Three lower bounds compared for a three-term power-law potential on the half-line

(a) A particle on the half-line x > 0, with ψ(0) = 0, has H = −d²/dx² + V with V = x²/4 + x/4 + 2/x² (ħ²/2m = 1). E₀ is its lowest energy. Bound E₀ by a solvable potential, by a factorization and by Temple's inequality.
(b) As in (a), with V = x² + x/4 + 2/x².

Bounds are rounded outwards (lower ones down, upper ones up), and energy variances are rounded up. Gaps, percentages and ratios of misses come from the rounded numbers as printed.

(a) Writing ψ = xf(x) makes f a radial function in 3 dimensions, with ∇²f = f″ + 2f′/x and weight x².

The isotonic potential V₀ = x²/4 + 21/(16x²) has levels eₙ = (1/2)(4n + 9/2). Since
  x²(V − V₀ − 21/32) = x³/4 − 21x²/32 + 11/16 = (x − 7/4)²(x/4 + 7/32) + 9/512 ≥ 0
min–max gives E₀ ≥ 9/4 + 21/32 = 93/32.

For real W(x), integrating ‖f′ + Wf‖² by parts gives H = A†A + U, with A = d/dx + W and U = V + div W − W², where div W = W′ + 2W/x (it is enough to treat f that vanish near x = 0). As A†A ≥ 0, E₀ ≥ inf U, and a number lies under U if the difference can be written with no negative term. With W = kx + b + a/x, U = (1/4 − k²)x² + (1/4 − 2bk)x − 2ak − b² + 3k + (2b − 2ab)/x + (−a² + a + 2)/x², and inf U is largest near a = −1.00, b = 0.118 and k = 0.500. For W = x/2 + 1/8 − 1/x,
  div W = 3/2 + 1/(4x) − 1/x² and W² = x²/4 + x/8 − 63/64 − 1/(4x) + 1/x²
  U = x/8 + 159/64 + 1/(2x)
  x(U − 191/64) = x²/8 − x/2 + 1/2 = (1/8)(x − 2)² ≥ 0
so E₀ ≥ 191/64 > 2.984.

Let E₁ be the next level. The isotonic potential V₀ = x²/4 + 3/(4x²) has levels eₙ = (1/2)(4n + 4). Since
  x²(V − V₀ − 4/5) = x³/4 − 4x²/5 + 5/4 = (1/4)x(x − 2)² + (1/5)(x − 5/2)² ≥ 0
min–max gives E₁ ≥ 4 + 4/5 = 24/5. If E₁ ≥ ρ, then (H − E₀)(H − ρ) ≥ 0, so a state of mean energy η < ρ and variance σ² gives Temple's bounds η − σ²/(ρ − η) ≤ E₀ ≤ η.

For f = (1 + 5x)φ with φ = x e^(−3x/2), (H − 3)f = (5x³/4 + 3x²/2 − 26x + 159/4 − 14/x)φ. Averaging over the normalized φ², ⟨xⁿ⁺¹⟩/⟨xⁿ⟩ = (n + 5)/3, so ⟨1/x²⟩ = 3/4, ⟨1/x⟩ = 3/4, ⟨x⟩ = 5/3, ⟨x²⟩ = 10/3, ⟨x³⟩ = 70/9, ⟨x⁴⟩ = 560/27, ⟨x⁵⟩ = 560/9 and ⟨x⁶⟩ = 5600/27. Then
  ‖f‖² = ⟨25x² + 10x + 1⟩ = 250/3 + 50/3 + 1 = 101
  (f, (H − 3)f) = ⟨25x⁴/4 + 35x³/4 − 257x²/2 + 691x/4 − 121/4 − 14/x⟩ = 3500/27 + 1225/18 − 1285/3 + 3455/12 − 121/4 − 21/2 = 446/27
  ‖(H − 3)f‖² = ⟨25x⁶/16 + 15x⁵/4 − 251x⁴/4 + 171x³/8 + 3041x²/4 − 2109x + 36929/16 − 1113/x + 196/x²⟩ = 8750/27 + 700/3 − 35140/27 + 665/4 + 15205/6 − 3515 + 36929/16 − 3339/4 + 147 = 26635/432
so η = 3 + (446/27)/101 = 8627/2727 and σ² = (26635/432)/101 − (446/2727)² < 0.584. Thus E₀ ≥ 8627/2727 − 0.584/(24/5 − 8627/2727) > 2.806.

So 2.984 ≤ E₀ ≤ 3.164, a gap of 15% of the zero-point energy (1.20). Numerically (uncertified) E₀ ≈ 3.0182. On the same scale the lower bounds 2.906, 2.984 and 2.806 miss it by 9.4%, 2.9% and 18%, and the upper by 12%. Here the factorization comes 0.1122/0.0342 ≈ 3.3 times closer than the solvable potential.

(b) The isotonic potential V₀ = x² + 171/(100x²) has levels eₙ = 4n + 24/5. Since
  x²(V − V₀ − 39/80) = x³/4 − 39x²/80 + 29/100 = (x − 13/10)²(x/4 + 13/80) + 123/8000 ≥ 0
min–max gives E₀ ≥ 24/5 + 39/80 = 423/80.

With W = kx + b + a/x, U = (1 − k²)x² + (1/4 − 2bk)x − 2ak − b² + 3k + (2b − 2ab)/x + (−a² + a + 2)/x², and inf U is largest near a = −1.00, b = 0.0611 and k = 1.00. For W = x + 1/15 − 1/x,
  div W = 3 + 2/(15x) − 1/x² and W² = x² + 2x/15 − 449/225 − 2/(15x) + 1/x²
  U = 7x/60 + 1124/225 + 4/(15x)
  x(U − 4811/900) = 7x²/60 − 7x/20 + 4/15 = (7/60)(x − 3/2)² + 1/240 ≥ 0
so E₀ ≥ 4811/900 > 5.345.

The isotonic potential V₀ = x² + 21/(16x²) has levels eₙ = 4n + 9/2. Since
  x²(V − V₀ − 5/8) = x³/4 − 5x²/8 + 11/16 = (x − 5/3)²(x/4 + 5/24) + 47/432 ≥ 0
min–max gives E₁ ≥ 17/2 + 5/8 = 73/8.

For f = φ = x e^(−3x/2), (H + 9/4)f = (x² + x/4 + 6/x)φ. Averaging over the normalized φ², ⟨xⁿ⁺¹⟩/⟨xⁿ⟩ = (n + 5)/3, so ⟨1/x²⟩ = 3/4, ⟨1/x⟩ = 3/4, ⟨x⟩ = 5/3, ⟨x²⟩ = 10/3, ⟨x³⟩ = 70/9 and ⟨x⁴⟩ = 560/27. Then
  (f, (H + 9/4)f) = ⟨x² + x/4 + 6/x⟩ = 10/3 + 5/12 + 9/2 = 33/4
  ‖(H + 9/4)f‖² = ⟨x⁴ + x³/2 + x²/16 + 12x + 3 + 36/x²⟩ = 560/27 + 35/9 + 5/24 + 20 + 3 + 27 = 16165/216
so η = −9/4 + 33/4 = 6 and σ² = 16165/216 − (33/4)² = 2927/432. Thus E₀ ≥ 6 − (2927/432)/(73/8 − 6) = 5173/1350 > 3.831.

So 5.345 ≤ E₀ ≤ 6.000, a gap of 29% of the zero-point energy (2.25). Numerically (uncertified) E₀ ≈ 5.3726. On the same scale the lower bounds 5.287, 5.345 and 3.831 miss it by 3.8%, 1.2% and 69%, and the upper by 28%. Here the factorization comes 0.0856/0.0276 ≈ 3.1 times closer than the solvable potential.